Ground-state bootstrap of two coupled Kerr oscillators with three-photon driving

Bosonic modes a and b have, with no cut-off on the number of quanta,
  H = a†²a² + 2a†a − (a†³ + a³) + 2b†²b² − 2b†b − 0.25(a†b + b†a).
Bound its lowest eigenvalue E₀ on both sides.

Bounds, including derived ones, are rounded outwards (lower ones down, upper ones up). Widths and growth factors come from the printed numbers, and keep two significant digits.

H conserves a†a + b†b modulo 3. Means are taken in a ground state, averaged over all phase rotations that fix H and complex conjugation, so they are real. The equations of motion are
  [a, H] = 2a†a² − 3a†² + 2a − 0.25b
  [b, H] = 4b†b² − 0.25a − 2b
Stationarity, ⟨[O, H]⟩ = 0, gives
  O = a†b: −2⟨a†b†a²⟩ + 4⟨b†²ab⟩ + 3⟨a²b⟩ − 0.25⟨a†a⟩ − 4⟨b†a⟩ + 0.25⟨b†b⟩ = 0
  O = a³: 6⟨a†a⁴⟩ − 9⟨a†²a²⟩ + 12⟨a³⟩ − 0.75⟨a²b⟩ − 18⟨a†a⟩ − 6 = 0
No operator lowers the ground energy, so ⟨O†[H, O]⟩ ≥ 0:
  O = a: −2⟨a†²a²⟩ + 3⟨a³⟩ − 2⟨a†a⟩ + 0.25⟨b†a⟩ ≥ 0
  O = a†: 2⟨a†²a²⟩ − 3⟨a³⟩ + 6⟨a†a⟩ − 0.25⟨b†a⟩ + 2 ≥ 0
  O = b: −4⟨b†²b²⟩ + 0.25⟨b†a⟩ + 2⟨b†b⟩ ≥ 0
  O = b†: 4⟨b†²b²⟩ − 0.25⟨b†a⟩ + 6⟨b†b⟩ − 2 ≥ 0
  O = a†a: 9⟨a³⟩ + 0.25⟨b†a⟩ ≥ 0
  O = a†b: 2⟨a†²b†a²b⟩ − 4⟨a†b†²ab²⟩ − 3⟨b†a³b⟩ + 0.25⟨a†b†a²⟩ + 8⟨a†b†ab⟩ − 0.25⟨b†²ab⟩ − 4⟨b†²b²⟩ + 0.25⟨b†a⟩ + 4⟨b†b⟩ ≥ 0

For a short certificate, H equals −2.8 + Σ v†Gv, where the positive pivots of G's Gaussian elimination show that it is a sum of squares:
  v = (b†b, b†a, a†b, a†a, 1), G = [2, −0.123, 0.123, −0.0177, −2.019145; −0.123, 0.0218, 0, 0.00123, 0.12; 0.123, 0, 0.0136, −0.00123, −0.12727; −0.0177, 0.00123, −0.00123, 0.00234, 0.01533; −2.019145, 0.12, −0.12727, 0.01533, 2.08981], pivots ≈ 2.0, 0.014, 0.0020, 0.0022, 0.047
    v†Gv = 0.00234a†²a² + 2b†²b² + 0.0548a†a − 0.1315(a†b + b†a) − 2.02469b†b + 2.08981
  v = (a², b†, a†), G = [0.92886, −0.0366, −0.727; −0.0366, 0.00259, 0.0285; −0.727, 0.0285, 0.57], pivots ≈ 0.93, 0.0011, 9.7×10⁻⁴
    v†Gv = 0.92886a†²a² − 0.727(a†³ + a³) − 0.0366(a†²b† + a²b) + 0.57a†a + 0.0285(a†b + b†a) + 0.00259b†b + 0.57259
  v = (a†², b, a), G = [0.0688, 0.0366, −0.273; 0.0366, 0.0221, −0.147; −0.273, −0.147, 1.1], pivots ≈ 0.069, 0.0026, 0.016
    v†Gv = 0.0688a†²a² − 0.273(a†³ + a³) + 0.0366(a†²b† + a²b) + 1.3752a†a − 0.147(a†b + b†a) + 0.0221b†b + 0.1376
So E₀ ≥ −2.8.

By themselves, squares O†O with O above degree 2 add nothing, since their leading terms can't cancel. They count in the rows that impose both ⟨O†O⟩ ≥ 0 and ⟨O†[H, O]⟩ ≥ 0. The table has the least and greatest ⟨H⟩ that the constraints allow, for all O up to a degree, from exactly checked semidefinite duals. The width between them is relative to 2.15, the best upper bound's gain over the best coherent state, whose energy is about −0.517.

constraints | free moments | lower | upper | width | seconds
squares only | 13 | −2.722 | none | — | 0.02
both, degree 2 | 21 | −2.722 | −0.56 | 1.0 | 0.08
both, degree 3 | 52 | −2.697 | −1.87 | 0.38 | 0.3
both, degree 4 | 93 | −2.6708060 | −2.67017 | 3.0×10⁻⁴ | 2
both, degree 5 | 145 | −2.67079968 | −2.67079967 | 4.7×10⁻⁹ | 14

A trial state with 30 oscillator states a mode gives E₀ ≤ −2.67079967. With constraints left out at degree 4, each bound's distance from the opposite end of the best interval, [−2.67079968, −2.67079967], grows by the factor in brackets:

restriction | lower | upper
O above degree 2 only annihilates | −2.721 (×7900) | −0.57 (×3300)
O above degree 2 has at most one creation operator | −2.67119 (×62) | −1.36 (×2100)
no O above degree 2 mixes modes | −2.6732 (×380) | −2.54 (×210)
⟨O†[H, O]⟩ ≥ 0 only to degree 3, stationarity kept | −2.670839 (×6.2) | −2.6683 (×4.0)
⟨O†O⟩ only to degree 3 | −2.6780 (×1100) | −2.39 (×450)

With ⟨H⟩ at most the trial state's energy, the constraints bound other means, beside uncertified values.

mean of | certified at degree 4 | an optimum with squares only
a†a | [0.24684, 0.24690] | 0.26
b†b | [0.99318, 0.99320] | 1.01
a†²a² | [0.62060, 0.62070] | 0.76
a†b + b†a | [0.23191, 0.23194] | 0.28
a†b†ab | [0.23814, 0.23819] | 0.26

The best coherent state, rounded to a = 0.1 and b = 0.7, gives E₀ ≤ −0.516. On the Fock states |0, 1⟩, |1, 0⟩, |3, 1⟩, |4, 0⟩, |6, 1⟩,
  H = [−2, −0.25, −√6, 0, 0; −0.25, 2, 0, −2√6, 0; −√6, 0, 10, −0.5, −2√30; 0, −2√6, −0.5, 20, 0; 0, 0, −2√30, 0, 40],
and the vector (1, 0.08, 0.25, 0.02, 0.06) gives E₀ ≤ −2.632. The ratio ⟨a†²a²⟩/⟨a†a⟩² is in [10.1805, 10.1872], so the quanta are bunched. The covariance of a†a and b†b is negative, in [−0.00709, −0.00696].